Finite-size gap criteria for a 4-state chain with a matrix-product ground state

On an infinite chain with the states |0⟩, |1⟩, |2⟩, |3⟩, Ω has amplitudes ⋯A(s₁)A(s₂)⋯, where
A(0) = [[1,0], [0,1]]
A(1) = [[0,1], [−2,0]]
A(2) = [[1,0], [0,−1]]
A(3) = [[0,2], [−1,0]]
In H = Σhᵢ, each h projects 2 adjacent sites on the kernel of their density matrix in Ω. Bound the bulk gap Δ.

All bounds are rounded outwards (lower ones down, upper ones up). The percentage width comes from the printed bounds, as does the percentage after “at least”, which is rounded down.

The entries of A(s₁)A(s₂) give the 2-site states that occur in Ω:
(1,1): |00⟩ + |02⟩ − 2|11⟩ − |13⟩ + |20⟩ + |22⟩ − 4|31⟩ − 2|33⟩
(1,2): |01⟩ + 2|03⟩ + |10⟩ − |12⟩ + |21⟩ + 2|23⟩ + 2|30⟩ − 2|32⟩
(2,1): −2|01⟩ − |03⟩ − 2|10⟩ − 2|12⟩ + 2|21⟩ + |23⟩ − |30⟩ − |32⟩
(2,2): |00⟩ − |02⟩ − 2|11⟩ − 4|13⟩ − |20⟩ + |22⟩ − |31⟩ − 2|33⟩
They span 4 of 16 dimensions. Products of length 1 span all 2×2 matrices and 2 sites have exactly 4 zero-energy states. So on any longer stretch those differ only by their end indices, and Ω is the infinite chain's only one. The range of h is the orthogonal complement, spanned by these orthogonal vectors (squared norms in brackets):
φ₁ = |00⟩ − |22⟩ (2); φ₂ = |02⟩ − |20⟩ (2); φ₃ = |11⟩ − |33⟩ (2); φ₄ = 2|00⟩ + |11⟩ + 2|22⟩ + |33⟩ (10); φ₅ = |00⟩ − 2|11⟩ + 2|13⟩ + |22⟩ + 2|31⟩ − 2|33⟩ (18); φ₆ = 3|02⟩ − 2|13⟩ + 3|20⟩ + 2|31⟩ (26)
φ₇ = |01⟩ − |10⟩ (2); φ₈ = |03⟩ − |30⟩ (2); φ₉ = |12⟩ + |21⟩ (2); φ₁₀ = |23⟩ + |32⟩ (2); φ₁₁ = 2|01⟩ − |03⟩ + 2|10⟩ − 2|12⟩ + 2|21⟩ − |23⟩ − |30⟩ + |32⟩ (20); φ₁₂ = |01⟩ − 2|03⟩ + |10⟩ + |12⟩ − |21⟩ + 2|23⟩ − 2|30⟩ − 2|32⟩ (20)

H² is H plus anticommutators, and only those of overlapping terms can be negative. Projectors obey {h₁,h₂} ≥ −c(h₁ + h₂), where c² is the largest eigenvalue x < 1 of h₁h₂. Its distinct blocks with such an x above 0:
On the 32 states connected to |000⟩ h₁ and h₂ have ranks 24 and 24; x = 0.1920
On the 32 states connected to |001⟩ h₁ and h₂ have ranks 24 and 24; x = 0.2236
So c ≤ 0.473: H² ≥ (1 − 2c)H gives Δ ≥ 0.054.

Finite-size criteria. Let εₘ be the least nonzero level of m consecutive terms. Here ε₄ ≥ 0.2709, so for weights wⱼ the translates of (Σwⱼhⱼ)² sum to at least ε₄(Σwⱼ)²H/4, by Cauchy–Schwarz. That sum counts the products of terms n apart with weight qₙ = Σwⱼwⱼ₊ₙ. Compared with q₁H², it lacks only products of commuting terms, which are ≥ 0, and h² = h bounds its excess.
Knabe's flat weights: w = (1, 1, 1, 1), q = (4, 3, 2, 1), so 3H² + H ≥ (4²/4)·0.2709H, and Δ ≥ 0.0278.
Gosset and Mozgunov's j(m + 1 − j): w = (2, 3, 3, 2), q = (26, 21, 12, 4), so 21H² + 5H ≥ (10²/4)·0.2709H, and Δ ≥ 0.0844.

The transfer map E(X) = ΣA(s)XA(s)ᵀ is [[2,5], [5,2]] on X₁₁,X₂₂ and [[0,−4], [−4,0]] on X₁₂,X₂₁. From (x + 4)(x + 3)(x − 4)(x − 7) = 0 its top eigenvalue is λ = 7, with left eigenvector L = diag(1, 1) and right R = diag(1, 1). The next in modulus is 4, so the correlation length is 1.79.

Upper bound. Superpose, with phases zˣ = e^(ikx), the states in which site x has B in place of A, where B(0) = e₁₂ − e₂₁, B(1) = −3e₁₁, B(2) = −e₁₂ + e₂₁, B(3) = −3e₁₁ in matrix units eᵢⱼ. A term of H feels only the copies with B under it, and each φ with N ≠ 0 contributes:
φ | N = ⟨φ|BA + zAB⟩ | tr(N†LNR)/‖φ‖²
φ₁ | 2ze₁₂ − 2e₂₁ | 4
φ₂ | −2ze₁₂ − 2e₂₁ | 4
φ₃ | 3e₁₂ + 3ze₂₁ | 9
φ₄ | −5e₁₂ + 5ze₂₁ | 5
φ₅ | 2e₁₂ − 2ze₂₁ | 4/9
φ₇ | (1−2z)e₁₁ + (−1+2z)e₂₂ | 5 − 4 cos k
φ₈ | (2−z)e₁₁ + (−2+z)e₂₂ | 5 − 4 cos k
φ₉ | (−1−2z)e₁₁ + (1+2z)e₂₂ | 5 + 4 cos k
φ₁₀ | (−2−z)e₁₁ + (2+z)e₂₂ | 5 + 4 cos k
φ₁₁ | −6ze₁₁ − 6ze₂₂ | 18/5
φ₁₂ | 6e₁₁ + 6e₂₂ | 18/5
The sum 2234/45, over λ²tr(LR) = 98, is the energy per site: 1117/2205 at k = 0. Copies 0,1,2,3 sites apart overlap by 11/7, 0, 242/343, 0, and the Fourier sum of all overlaps is the squared norm per site, 11/3. So Δ ≤ 0.139. The single mode Σₓe^(ikx)(Oₓ − ⟨O⟩)Ω with O = |1⟩⟨0| and k = 0 gives 0.555. Optimizing B on 1, 2, 3, 4 sites (12, 48, 192, 768 parameters, 5 s) gives Δ ≤ 0.138, 0.138, 0.138, 0.138 at k = 0.

The lower bounds from each length follow. A semidefinite program also finds a γ for which H² − γH splits into positive m-term pieces and positive distant products, so Δ ≥ γ.
m | largest matrix | εₘ ≥ | Knabe | Gosset–Mozgunov | unknowns in the program | γ | seconds
2 | 32 | 0.5271 | 0.0542 | 0.0542 | 42 | 0.107 | 0.04
3 | 128 | 0.3510 | 0.0265 | 0.0708 | 930 | 0.123 | 1
4 | 512 | 0.2709 | 0.0278 | 0.0844 | – | not run | 0.3

So 0.123 ≤ Δ ≤ 0.138, a width of 11% of the upper bound. The level ε₄ exceeds Δ by at least 96%.

Multiplying A(2) by t and rebuilding h gives these brackets, from γ on 3 terms and B on 3 sites:
t | correlation length | Δ
1/3 | 4.48 | 0.0243 to 0.0244
1/2 | 3.64 | 0.0332 to 0.0365
1 | 1.79 | 0.123 to 0.138
2 | 2.80 | 0.0603 to 0.0604
3 | 4.48 | 0.0243 to 0.0244